6 repelling beads joined by 13 springs

Classical beads a to f move in three dimensions. Each of the springs ab, ac, ad, af, bc, bd, be, bf, cd, ce, de, df, ef has the energy r²/2, and each of the 15 pairs of beads adds 1/r, r being their distance. Springs can cross. Enclose the lowest energy E₀.

Bounds are rounded outwards (lower ones down, upper ones up), the best c down, and energies in other dimensions up. Unless stated otherwise, gaps come from the printed bounds.

For any w > 0, 1/r ≥ m(w) − wr²/2 with m = (3/2)w^(1/3), and equality at w = 1/r³. Giving each pair a weight w leaves Σ m(w) plus a quadratic form in the positions, with the matrix Ω = L − L(w), where L is the springs' graph Laplacian and L(w) that of the weights. So Ω ⪰ 0 proves E₀ ≥ Σ m(w).

Equal weights. The degrees are 4, 5, 4, 5, 4, 4, and det(λ − L) = λ(λ − 4)²(λ − 6)³. Its lowest nonzero root, 4, must cover the eigenvalue 6w of L(w), so w = 0.6666 (rounded down) and E₀ ≥ 19.65.

Paths. There are 13, 2 pairs at graph distances D = 1, 2. Try w = c/D³. By Cauchy–Schwarz a pair's r² is at most D times the sum of r² along a shortest path, so it loads each spring there by c/D², shared equally among such paths. The loads, divided by c, are
ac af ce ef: 1 + (1/2)/4 = 1.125
ab ad bc be bf cd de df: 1 + (1/4)/4 = 1.0625
bd: 1
Loads up to 1 keep Ω ⪰ 0, so c ≈ 0.8889. The unrounded c gives m ≈ 1.4422, 0.7211 and E₀ ≥ 20.19. Testing Ω directly allows c = 0.9411, for 20.57.

Free weights. E is convex in the Gram matrix of the beads, so its minimum in 5 dimensions is easy to find, and its unrounded distances give the best w, here rounded down.
pairs | D | r | w | m | r in 3D
ab ad bc bd be bf cd de df | 1 | 1.000 | 1 | 1.5000 | 0.97–1.07
ac af ce ef | 1 | 1.106 | 0.738 | 1.3555 | 1.14
ae cf | 2 | 1.564 | 0.261 | 0.9586 | 1.62
Ω has the diagonal 0.263, 0, 0.263, 0, 0.263, 0.263, and exact elimination finds only the positive pivots 0.263, 0.002, 0.002. So E₀ ≥ 20.839. Weights of 14 digits (<0.01 s) give 20.841, and with the best of 150 descents in 3D,
20.841 ≤ E₀ ≤ 20.869.

Relative to the upper bound, the gap is 5.8% with equal weights, 3.3% with paths, 1.4% with the best c and 0.13% with free weights. The relaxed optimum spans 4 dimensions (numerically), with Σx² = 1.22, 1.22, 0.500, 0.184 along its principal axes. The trial has Σx² = 1.31, 1.31, 0.575. Of the gap, from unrounded values, under 0.1% is the quadratic form Ω, and the tangents lose over 99.9%, led by the rows of ab (69.2%), ac (22.8%) and ae (8.0%). The best energies found in 1D (26.188) and in 2D (21.842) obey the same bound.